Josephson array at offset charge 1/2 on the diamond lattice: moment bootstrap

On the infinite diamond lattice, each site has a phase θ and an integer charge n = −i∂/∂θ. A site has 4 neighbours. With ν = n − 1/2 and θ_ij = θ_i − θ_j,
H = ½ Σ ν_i² − (1/8) Σ_⟨ij⟩ cos θ_ij.
Bound the ground-state energy per site, e.

Bounds and proved ranges are rounded outwards (lower ends down, upper ends up). Gaps come from the rounded bounds.

A first lower bound is an uncertainty relation. Let C + iS = (1/8) Σ_j exp i(θ − θ_j) around a site, so that C² + S² ≤ 1/4. For A = ν − i(3/4)S, A†A ≥ 0 reads ν² ≥ ¾C − (9/16)S². A site's energy is at least ½ν² − ½C ≥ (9/32)C² − (1/8)C − 9/128, so e ≥ −97/1152. Using instead ν² ≥ 1/4 and C ≤ 1/2 gives −1/8.

Trial states give the upper bounds 0.0457 from a mean-field product with ⟨n⟩ = 0.50 and |⟨exp iθ⟩| = 0.62; 0.0432 from a product of clusters of 4 sites.

The bootstrap works with the moments of a large periodic lattice's ground state, which stays a ground state when averaged over the space group, complex conjugation, the global phase and (θ, ν) → (−θ, −ν). Let 1 be a neighbour of site 0, with a prime for another such neighbour, and average over the choices. Products are Weyl-ordered. Then
e = ½⟨ν²⟩ − ¼⟨cos(θ₀ − θ₁)⟩.
Minimizing this under constraints that the ground state obeys gives a lower bound. For any operators O, the matrix ⟨O†O′⟩ is positive (positivity), and ⟨[H, O]⟩ = 0 (stationarity). As no O can lower the energy, the matrix G(O, O′) = ½⟨O†[H, O′] + O′†[H, O]⟩ is positive too (stability). For example,
⟨[H, ν₀ exp i(θ₀ − θ₁)]⟩ = −1/16 − (3/16)⟨cos(θ₁ − θ₁′)⟩ − ⟨ν₀ν₁ cos(θ₀ − θ₁)⟩ + ⟨ν₀² cos(θ₀ − θ₁)⟩ + (1/16)⟨cos(2θ₀ − 2θ₁)⟩ + (3/16)⟨cos(2θ₀ − θ₁ − θ₁′)⟩ = 0
G(ν, ν) = ¼⟨cos(θ₀ − θ₁)⟩
G(exp(iθ), exp(iθ)) = 1/2
G(ν exp(iθ), ν exp(iθ)) = 1/8 + (3/2)⟨ν²⟩ + ¼⟨cos(θ₀ − θ₁)⟩
G(exp(iθ), ν exp(iθ)) = 1/4 + ⟨ν²⟩

The first rung is positivity for the operators 1, ν₀, and ν_j and exp ±iθ_0j for the 4 neighbours j of site 0. Later rungs add stationarity and stability, which grow with the moments in use, and these groups of operators (not counting any that the first rung has):
phases (17 operators): exp iθ within two steps
far (36 operators): ν and exp iθ_ij on bonds with an end within one step
two-step (36 operators): exp iθ_ik for two-step paths ijk that contain site 0
doubles (44 operators): exp 2iθ_ij on bonds at site 0, and exp ±i(θ_ji + θ_jk) for paths ijk that contain site 0
kicks (26 operators): exp iθ_i times 1, ν_i, ν_j or exp iθ_ij on the same bonds
currents (16 operators): ν_i exp ±iθ_ij there
integers: ⟨O†N(N − 1)O′⟩ is positive for phase factors O, as N = n₀ or n₀ + n_j is a whole number
Each dual certificate is checked in interval arithmetic. Its residual is controlled by a priori bounds from ⟨ν²⟩ ≤ 0.76, which holds because e is at most the energy of n = 0.

Each row keeps the earlier constraints. Where there was a choice, the first column shows the gap that each candidate would leave, and the best was taken. Gaps to 0.0432 are relative to the best trial state's gain over the state n = 0, which is 1/8 − 0.0432 = 0.0818.
gap if added | added | moments | largest matrix | e ≥ | gap | seconds (other candidates excluded)
– | first rung | 7 | 14 | −0.0622 | 129% | 0.01
phases 129%, far 123%, two-step 109%, doubles 104%, kicks 90%, currents 91%, integers 90%, stationarity 129%, stability 129% | integers | 25 | 14 | −0.0301 | 90% | 0.02
phases 90%, far 83%, two-step 76%, doubles 67%, kicks 42%, currents 40%, stationarity 89%, stability 90% | currents | 28 | 30 | 0.0105 | 40% | 0.03
phases 35%, far 32%, two-step 26%, doubles 35%, kicks 35%, stationarity 40%, stability 39% | two-step | 80 | 66 | 0.0220 | 26% | 0.08
phases 26%, far 25%, doubles 25%, kicks 26%, stationarity 26%, stability 26% | far | 112 | 102 | 0.0229 | 25% | 0.2
phases 25%, doubles 24%, kicks 25%, stationarity 24%, stability 24% | doubles | 183 | 146 | 0.0239 | 24% | 0.4
phases 24%, kicks 24%, stationarity 22%, stability 22% | stability | 246 | 146 | 0.0249 | 22% | 0.7
phases 22%, kicks 22%, stationarity 22% | stationarity | 246 | 146 | 0.0252 | 22% | 0.8
phases 22%, kicks 22% | phases | 246 | 146 | 0.0252 | 22% | 0.8
– | kicks | 254 | 146 | 0.0253 | 22% | 1
The last rung has 24 stationarity equations. Its gap is 79% without integers, 27% without currents, 25% without far, 23% without two-step, 23% without doubles and still 22% without any one of stability, stationarity, kicks or phases.

Some optimal moments of the first and last rungs follow. They are uncertified, and quantities at an optimum use their unrounded values. Extremizing a moment on the last rung, with the energy held below the best trial state's, proves a range for it. A dash marks a first-rung moment that isn't in e.
moment | first rung | last rung | proved range
⟨ν²⟩ | 0.087 | 0.275 | 0.257 to 0.334
⟨cos(θ₀ − θ₁)⟩ | 0.42 | 0.45 | 0.34 to 0.50
⟨ν₀ν₁⟩ | – | −0.04 | −0.13 to 0.08
⟨cos(2θ₀ − 2θ₁)⟩ | – | 0.02 | −0.04 to 0.09
At the last optimum, G(exp(iθ), ν exp(iθ))² ≤ G(exp(iθ), exp(iθ)) G(ν exp(iθ), ν exp(iθ)) reads 0.525² ≤ 0.500 × 0.649. In all, 0.0253 ≤ e ≤ 0.0432.

With integers, currents, two-step, far and doubles added, at other Josephson couplings:
factor | e ≥ | trial state's e | ⟨ν²⟩
1/4 | 0.1025 | 0.1079 | 0.249 to 0.272
1/2 | 0.078 | 0.089 | 0.249 to 0.303
2 | −0.104 | −0.070 | 0.25 to 0.54
4 | −0.407 | −0.347 | 0.29 to 0.85